Relaxation rate of a birth–death process with saturable gain

A count n = 0, 1, 2, … rises by one at rate b(n) = n²/(n² + 36) + 3(n + 1)/(n + 4) (cooperative self-activation + saturable gain) and falls by one at rate d(n) = 0.5n (decay). Bound the generator's gap Δ, with no cut-off on n.

Bounds are rounded outwards (lower ones down, upper ones up), and the constant B in Hardy's inequality is rounded up. Percentages come from the printed bounds.

For any observable f, the differences f(n+1) − f(n) decay under a tridiagonal matrix whose row n is −d(n), a(n) = b(n) + d(n+1), −b(n+1). Constants drop out, so its lowest level is Δ. A positive trial vector with successive ratios v(n) gives Chen's Barta-type bound Δ ≥ inf κ(n), κ = a(n) − d(n)/v(n−1) − b(n+1)v(n).
With v = 1, κ = (n⁶ + 11n⁵ + 93n⁴ + 589n³ + 758n² + 8604n + 1224)/[2(n + 5)(n + 4)(n² + 36)(n² + 2n + 37)], and runs 17/740, 47/370, 13/70, 0.232, 0.273, 0.310, …. Its least value is at n = 0, so Δ ≥ 17/740.

From π(n+1)/π(n) = b(n)/d(n+1), the equilibrium π runs 0.073, 0.11, 0.13, 0.14, 0.14, 0.12, 0.096, 0.071, 0.049, 0.031, 0.019, 0.011, 0.0056, 0.0028, …, with median 4. Hardy's inequality gives Δ ≥ 1/(4B), where B is the largest product of a tail's probability and the resistance Σ1/(πb) between it and the median. From the unrounded π, the largest on each side are 0.1814 × 15.84 for n ≤ 1 and 0.1917 × 10.87 for n ≥ 7. So Δ ≥ 1/(4 × 2.88) ≥ 0.0868.

To force κ ≥ x, take p(n) = b(n+1)v(n) from the pivots p(n) = a(n) − x − b(n)d(n)/p(n−1). Long values of b, d and a are shown to five digits, but used unrounded:
n | b | d | a | p at x = 0.259, rounded down | at 0.26, up
0 | 0.75 | 0 | 1.25 | 0.991 | 0.99
1 | 227/185 | 0.5 | 412/185 | 1.3489 | 1.3474
2 | 1.6 | 1 | 3.1 | 1.6548 | 1.6526
3 | 67/35 | 1.5 | 137/35 | 1.92 | 1.9168
4 | 227/104 | 2 | 487/104 | 2.15 | 2.1453
5 | 147/61 | 2.5 | 330/61 | 2.3487 | 2.3416
6 | 2.6 | 3 | 6.1 | 2.52 | 2.509
7 | 2579/935 | 3.5 | 6319/935 | 2.6683 | 2.6506
8 | 2.89 | 4 | 7.39 | 2.7986 | 2.7688
9 | 3 | 4.5 | 8 | 2.9171 | 2.8643
10 | 368/119 | 5 | 2045/238 | 3.0329 | 2.9342
11 | 2489/785 | 5.5 | 7199/785 | 3.1618 | 2.9674
12 | 3.2375 | 6 | 9.7375 | 3.3348 | 2.9314
13 | 3.2950 | 6.5 | 10.295 | – | 2.7288
14 | 97/29 | 7 | 629/58 | – | 2.0046
15 | 1867/551 | 7.5 | 6275/551 | – | −1.5489
As p(12) ≥ b(13), continue with v = 1. Then κ(13 + j) − 0.259 ≥ (241j⁶ + 21449j⁵ + 801001j⁴ + 16088111j³ + 182695870j² + 1107306512j + 2781887760)/[1000(j + 17)(j + 18)(j² + 28j + 232)(j² + 26j + 205)] ≥ 0, so Δ ≥ 0.259. The pivot −1.5489 shows that a finite block has a level at or below 0.26, so Δ ≤ 0.26.

The same two tests, with x optimized:
pivots kept | tail v | Δ ≥ | Δ ≤ | width over the best upper bound | seconds
3 | 1 | 0.141 | 0.616 | 183% | 0.3
6 | 1 | 0.221 | 0.373 | 59% | 0.3
9 | 1 | 0.2520 | 0.292 | 15% | 0.3
12 | 1 | 0.25864 | 0.2660 | 2.8% | 0.3
15 | 1 | 0.259470 | 0.26031 | 0.32% | 0.3
18 | 1 | 0.259534 | 0.259594 | 0.023% | 0.3
21 | 1 | 0.259537 | 0.259541 | 0.0015% | 0.3

So 0.259537 ≤ Δ ≤ 0.259541, a width of 0.0015% of the upper bound. Hardy reaches 33% of that bound, and v = 1 reaches 8.9%. The test function n has ⟨b⟩/Var n ≈ 2.07/7.56, about 1.05 times that bound (uncertified).